Quantum Max Cut on a graph with 6 vertices and 9 edges, with weights

On 6 qubits, hᵢⱼ = (1 − SWAPᵢⱼ)/2 projects on a singlet. Bound the top eigenvalue λ of Σ w hᵢⱼ over the 9 edges:
w = 3 on 1–2, 2–3, 4–6, 5–6
w = 2 on 1–3, 2–4, 3–4, 3–6, 4–5

Bounds are rounded outwards (lower ones down, upper ones up). Percentages come from the printed bounds, and the share of λ that the matching achieves is rounded down.

Any state's score bounds λ from below. A maximum cut, {1,4,6} | {2,3,5}, misses 2–3, 4–6, and scores 16/2 as a product state. Singlets on the matching 1–2, 3–4, 5–6 leave 1/4 on the other edges, and score 8 + 14/4 = 11.5.

From above, a star of d edges has Σh ≤ (d+1)/2, so the positive parts of 2⟨h⟩ − 1 form a fractional matching. Its dual, yᵢ + yⱼ ≥ w with y = 2 on {2,6} and 1 on {1,3,4,5}, gives λ ≤ (22 + 8)/2 = 15.

Squares of Hermitian operators are nonnegative, and expand by h² = h and {hᵢⱼ, hᵢₖ} = (hᵢⱼ + hᵢₖ − hⱼₖ)/2. Images are under (1 5)(2 6)(3 4).
  (10 − 7h₁₂ − 4h₂₃ − 6h₂₄)² = 100 − 56h₁₂ − 38h₂₃ − 51h₂₄ − 14h₁₃ − 21h₁₄ − 12h₃₄, weight 6, 2 images
  (9 − 3h₁₃ − 6h₃₄ − 4h₃₆)² = 81 − 30h₁₃ − 51h₃₄ − 38h₃₆ − 9h₁₄ − 6h₁₆ − 12h₄₆, weight 1, 2 images
  (3 − 2(h₁₂ + h₁₃ + h₂₃))² = 9 − 6(h₁₂ + h₁₃ + h₂₃), weight 54, 2 images
  (3 − 2(h₂₃ + h₂₄ + h₃₄))² = 9 − 6(h₂₃ + h₂₄ + h₃₄), weight 16, 2 images
The weighted sum is ≥ 0, with constant 2×6×100 + 2×81 + 2×54×9 + 2×16×9 = 2622. Dropping non-edges, each coefficient of −h should reach 220w:
  1–2, 5–6: 6×56 + 54×6 = 660
  1–3, 4–5: 6×14 + 30 + 54×6 = 438, short by 2 each
  2–3, 4–6: 6×38 + 12 + 54×6 + 16×6 = 660
  2–4, 3–6: 6×51 + 38 + 16×6 = 440
  3–4: 2×6×12 + 2×51 + 2×16×6 = 438, short by 2
Since h ≤ 1, λ ≤ (2622 + 6)/220 < 11.9455.

Diagonalization certifies 11.78837 ≤ λ ≤ 11.78838. Measured from the lower end, the stars are 27% off and these squares 1.3%. At level k of a hierarchy, a semidefinite program finds the best sum of squares of degree-k polynomials in Paulis or swaps:
  Pauli level 1 (9 moments): λ ≤ 14.3731, 22% off
  swap level 1 (36 moments): λ ≤ 11.8013, 0.11% off
  Pauli level 2 (36 moments): λ ≤ 11.78838, <0.001% off
  swap level 2 (47 moments, 0.2 s): λ ≤ 11.78838, <0.001% off

Uncertified ⟨h⟩ at swap level 1 (in brackets, the top eigenstate), for one edge of each symmetry class: 0.87 (0.89) on 1–2, 0.49 (0.50) on 1–3, 0.13 (0.10) on 2–3, 0.57 (0.55) on 2–4, 0.77 (0.80) on 3–4. The relaxation puts 4.013 on the 10 pairs within {1,2,3,4,6}, where a total spin ≥ 1/2 allows (5 − 1)(5 + 3)/8 = 4. That constraint with its symmetry images gives 11.78923, closing 93% of the gap.

Total spin 3 scores 0. For each lower total spin S, the top eigenvalue, and its bound from swap level 1 with ⟨hS²⟩ = S(S+1)⟨h⟩ imposed:
  S = 2, irrep [5,1], dimension 6 − 1 = 5: x/2 ≈ 6.323, where x² − 20x + 93 = 0; bound 6.323
  S = 1, irrep [4,2], dimension 15 − 6 = 9: 10.752; bound 10.809
  S = 0, irrep [3,3], dimension 20 − 15 = 5: x/2 ≈ 11.788, where x⁴ − 68x³ + 1660x² − 16968x + 59504 = 0; bound 11.789
Only S = 0 has a bound reaching λ.

By the printed squares alone, the matching achieves 11.5/11.9455 ≥ 96.2% of λ.